Magnetization steps of spins 1/2 on an octahedron with a site inserted in each edge

All 18 sites have spin s = 1/2. H = Σ J Sᵢ·Sⱼ over 24 bonds:
J = 1 on 1–7, 1–8, 1–9, 1–10, 2–7, 2–11, 2–12, 2–13, 3–8, 3–11, 3–14, 3–15, 4–9, 4–14, 4–16, 4–17, 5–10, 5–12, 5–16, 5–18, 6–13, 6–15, 6–17, 6–18
Bound the lowest energy E(S) of each total spin. With M the total Sᶻ, which M are provably the ground state's in H − hM?

Bounds on E(S) are rounded outwards (lower ones down, upper ones up). Gaps, steps and percentages come from the printed numbers.

The polarized state has E(9) = 24×0.25 = 6. A magnon Σ uᵢS⁻ᵢ lowers this by ε if εuᵢ = Σⱼ J sⱼ(uᵢ − uⱼ). Here Σⱼ J sⱼ is 2 on {1…6} and 1 on {7…18}, which leads to ε(ε − 1)⁶(ε − 3)(ε² − 3ε + 1)³(ε² − 3ε + 3/2)² = 0. The largest ε is 3. Magnons are bosons whose hard cores and SᶻSᶻ repulsion (J > 0) only raise the energy, so E(9 − k) ≥ 6 − 3k, and ε is the saturation field. A mode with this ε has u = 2 on {1…6} and −1 on {7…18}.

For S = 5, split H − 3M into solvable pieces and their symmetry images, whose minima add up to a lower bound. S(A) sums the spins on the sites A, and a ⊗ b → c gives the sizes of two spins and of their sum. M′ is a piece's own M:
  0.5 S₁·S(7,8) − 0.75M′ is least at 1/2 ⊗ 1 → 1/2: 0.5×(−1) − 0.75×(1/2) = −0.875 [24 images]
Bonds in several pieces get their full J: 2×0.5 = 1 on 1–7 (and bonds equivalent by symmetry). The pieces' fields total 4×0.75 = 3 on every site. The sum is −24×0.875 = −21, so at M = S, E(S) ≥ −21 + 3S.

A moment bound minimizes ⟨H⟩ requiring only ⟨O†O⟩ ≥ 0 for spin polynomials O of a given degree (at degree 3, scalars and vectors on connected sites), and that S² acts as S(S+1) in the moments used. From degree 2 it also uses two facts about a sector's lowest state: ⟨[H, Sᵢ·Sⱼ×Sₖ]⟩ = 0, and ⟨[O, [H, O]]⟩ ≥ 0 for O = Σ c Sᵢ·Sⱼ. At S = 5 the sizes are 9 (<0.1 s), 258 (0.5 s) and 536 (0.9 s) moments. Certified bounds on E(S), with the pieces retuned for each S:
S | multiplets | magnons ≥ | pieces ≥ | degree 1 ≥ | degree 2 ≥ | degree 3 ≥ | trial ≤
8 | 17 | 3.000 | 3.000 | −10.501 | 2.999 | 2.999 | 3.000
7 | 135 | 0.000 | 0.000 | −13.167 | 0.074 | 0.133 | 0.156
6 | 663 | −3.000 | −3.000 | −15.501 | −2.648 | −2.546 | −2.488
5 | 2244 | −6.000 | −6.000 | −17.501 | −5.093 | −4.982 | −4.894
4 | 5508 | −9.000 | −9.000 | −17.231 | −7.141 | −7.057 | −6.972
3 | 9996 | −12.000 | −9.000 | −16.182 | −8.640 | −8.614 | −8.597
2 | 13,260 | −15.000 | −9.000 | −15.160 | −8.258 | −8.180 | −7.965
1 | 11,934 | −18.000 | −9.000 | −14.167 | −7.908 | −7.804 | −7.506
0 | 4862 | −21.000 | −9.000 | −12.955 | −7.625 | −7.497 | −7.231

Relative to the spectrum's width, about 6 + 8.597 = 14.597, the worst gaps to the trial energies are 94% for magnons (at S = 0), 14% for pieces (at S = 4), 92% for degree 1 (at S = 8), 2.8% for degree 2 (at S = 1) and 2.0% for degree 3 (at S = 1).

M = S is lowest wherever its trial energy − hS is below the lower bound − hS′ of every other spin S′. That proves these steps below saturation:
  M = 3 between h = 0 and −7.057 + 8.597 = 1.54
  M = 4 between h = −6.972 + 8.614 = 1.642 and −4.982 + 6.972 = 1.99
  M = 5 between h = −4.894 + 7.057 = 2.163 and −2.546 + 4.894 = 2.348
  M = 6 between h = −2.488 + 4.982 = 2.494 and 0.133 + 2.488 = 2.621
  M = 7 between h = 0.156 + 2.546 = 2.702 and 3 − 0.156 = 2.844
  M = 8 between h = 3 − 0.133 = 2.867 and 6 − 3 = 3
The widest of these, at 1/3 of the full M, spans 51% of the saturation field. With the upper and lower bounds swapped, the same test shows that S = 0, 1 and 2 are never lowest at any h ≥ 0. The graph is bipartite, so Lieb–Mattis gives S = 3 at h = 0 without any numerics.